Freezing one spin at a time: a lower bound for a 16-site piece of the square lattice in the attractive Hubbard model

The sites, with one orbital each, lie on a square grid:

 1   2   3   4       5   6
 7   8   9  10  11  12  13
14  15          16

The 20 nearest-neighbour bonds are 1–2–3–4, 5–6, 7–8–…–13, 14–15, 1–7, 2–8, 3–9, 4–10, 5–12, 6–13, 7–14, 8–15 and 11–16. The Hamiltonian is H = −Σ tᵢⱼhᵢⱼ + U Σ nᵢ↑nᵢ↓, where hᵢⱼ = Σσ (c†ᵢσ cⱼσ + h.c.) hops along a bond. The hopping tᵢⱼ is 0.3 on the diagonals 1–8, 2–7, 2–9, 3–8, 3–10, 4–9, 4–11, 5–11, 5–13, 6–12, 7–15, 8–14, 9–15, 10–16 and 12–16, and 1 on the other bonds, with U = −2.

We bound E₀, the lowest energy of this finite lattice model with 16 electrons, from below using only 16×16 matrices.

Bounds are rounded outwards (lower ones down, upper ones up), unless marked “about”. Gaps and percentages come from the printed numbers.

The one-electron levels are −3.421, −2.709, −2.166, −1.306, −0.959, −0.265, 0.179, 0.286, 0.405, 0.727, 0.889, 1.073, 1.444, 1.698, 1.896 and 2.228, so 16 free electrons close a shell below a gap of 0.119. Minimizing the one-body part and the interaction separately gives about −36.72. From above, the best determinant found gives −29.366 and a matrix-product state of bond dimension 200 gives E₀ ≤ −30.298, a correlation energy of 0.932.

Every multiplet has a state with eight electrons of each spin. Write H = H↑ + H↓, where H↑ has the up spins' one-body terms and half of the interaction. The down electrons don't move in H↑ (a Falicov–Kimball model), so its minimum is found by freezing them on eight sites, lowering those by 1, and filling the lowest eight levels. H↓ has the same minimum. There are 12,870 patterns, and all were bounded in interval arithmetic in 0.7 s. These are the lowest eight and the highest two. A bond is cut if just one of its ends holds a frozen electron.

frozen on | equivalent patterns | nearest-neighbour bonds cut | moving electrons there | energy ≥
{1, 3, 6, 8, 10, 12, 14, 16} | 1 | 20 | 5.95 | −15.6160
{1, 3, 5, 8, 10, 13, 14, 16} | 1 | 19 | 5.89 | −15.6054
{2, 4, 5, 7, 9, 11, 13, 15} | 1 | 20 | 5.95 | −15.5712
{1, 3, 5, 8, 10, 11, 13, 14} | 1 | 19 | 5.82 | −15.5650
{1, 3, 6, 9, 10, 12, 14, 16} | 1 | 15 | 5.76 | −15.5287
{1, 3, 5, 9, 10, 13, 14, 16} | 1 | 14 | 5.70 | −15.5200
{1, 3, 4, 6, 10, 12, 14, 16} | 1 | 14 | 5.70 | −15.5096
{2, 4, 5, 7, 9, 13, 15, 16} | 1 | 18 | 5.87 | −15.5064
{5, 8, 9, 10, 11, 12, 15, 16} | 1 | 7 | 5.02 | −14.7093
{1, 7, 8, 9, 12, 13, 14, 15} | 1 | 7 | 5.00 | −14.7078

With {1, 3, 6, 8, 10, 12, 14, 16} frozen, the filled levels are −3.958, −3.262, −2.733, −1.909, −1.577, −0.934, −0.677 and −0.566, and the next is 0.261. No pattern cuts more than its 20 bonds. Before rounding, the filled levels add up to the table's first energy, so E₀ ≥ 2×(−15.6160) = −31.2320. That closes 85% of the distance from −36.72 to the upper bound and leaves 100% of the correlation energy.

Nothing yet makes the frozen and the moving electrons share one density, as the two spins do at Sᶻ = 0 in any multiplet. Adding Σ wᵢ(nᵢ↑ − nᵢ↓) to H↑ and subtracting it from H↓ leaves H unchanged, and keeps the halves mirror images. A moving electron now pays wᵢ and a frozen one −wᵢ. The table gives densities per spin and site for the pattern above, each rounded on its own, and tuned values of w, with w₁ = 0.

site | frozen | moving | trial state | w
1 | 1 | 0.72 | 0.57 | 0
2 | 0 | 0.29 | 0.45 | 0.08
3 | 1 | 0.74 | 0.58 | 0.13
4 | 0 | 0.26 | 0.53 | 0.12
5 | 0 | 0.19 | 0.66 | 0.13
6 | 1 | 0.79 | 0.38 | 0.22
7 | 0 | 0.27 | 0.40 | 0.02
8 | 1 | 0.66 | 0.42 | −0.03
9 | 0 | 0.28 | 0.51 | 0.1
10 | 1 | 0.70 | 0.56 | 0.05
11 | 0 | 0.30 | 0.44 | 0.13
12 | 1 | 0.73 | 0.37 | 0.1
13 | 0 | 0.19 | 0.70 | 0.16
14 | 1 | 0.75 | 0.54 | 0.07
15 | 0 | 0.25 | 0.39 | 0.05
16 | 1 | 0.87 | 0.51 | 0.23

lowest patterns now | bonds cut | filled levels' sum ≥ | Σw over the pattern | energy ≥
{1, 3, 4, 6, 10, 12, 14, 16} | 14 | −14.6647 | 0.92 | −15.5847
{2, 4, 5, 7, 9, 11, 13, 15} | 20 | −14.7944 | 0.79 | −15.5844
{1, 3, 4, 6, 9, 10, 12, 16} | 11 | −14.6332 | 0.95 | −15.5832
{1, 3, 6, 8, 10, 12, 14, 16} | 20 | −14.8131 | 0.77 | −15.5831
{1, 3, 6, 9, 10, 12, 14, 16} | 15 | −14.6819 | 0.9 | −15.5819
{2, 4, 5, 7, 9, 13, 15, 16} | 18 | −14.6912 | 0.89 | −15.5812

So E₀ ≥ 2×(−15.5847) = −31.1694, and the gap shrinks by 7%, to 93% of the correlation energy. For other U and electron numbers N the same steps give:

U | N | a lowest pattern at w = 0 | bonds cut | E₀ ≥ | with tuned w | E₀ ≤ (determinant)
−4 | 16 | {1, 3, 6, 8, 10, 12, 14, 16} | 20 | −43.908 | −43.852 | −40.705
0.5 | 16 | {2, 6, 7, 8, 11, 12, 15, 16} | 11 | −19.103 | −18.941 | −18.694
2 | 16 | {2, 4, 5, 7, 9, 11, 13, 15} | 20 | −15.232 | −15.175 | −13.263
4 | 16 | {2, 4, 5, 7, 9, 11, 13, 15} | 20 | −11.908 | −11.864 | −8.661
8 | 16 | {2, 4, 5, 7, 9, 11, 13, 15} | 20 | −8.040 | −8.015 | −4.804
16 | 16 | {2, 4, 5, 7, 9, 11, 13, 15} | 20 | −4.663 | −4.659 | −2.474
−2 | 10 | {1, 3, 6, 11, 15} | 12 | −25.599 | −25.232 | −24.400
−2 | 12 | {1, 4, 6, 9, 11, 14} | 14 | −27.821 | −27.546 | −26.373
−2 | 14 | {1, 4, 5, 9, 11, 13, 14} | 16 | −29.571 | −29.427 | −27.923
−2 | 18 | {1, 3, 5, 6, 10, 12, 13, 14, 16} | 12 | −32.406 | −32.189 | −30.667
−2 | 20 | {1, 4, 5, 6, 7, 10, 12, 13, 15, 16} | 10 | −33.110 | −32.911 | −31.505
−2 | 22 | {2, 4, 5, 6, 7, 9, 10, 13, 14, 15, 16} | 13 | −33.754 | −33.490 | −32.258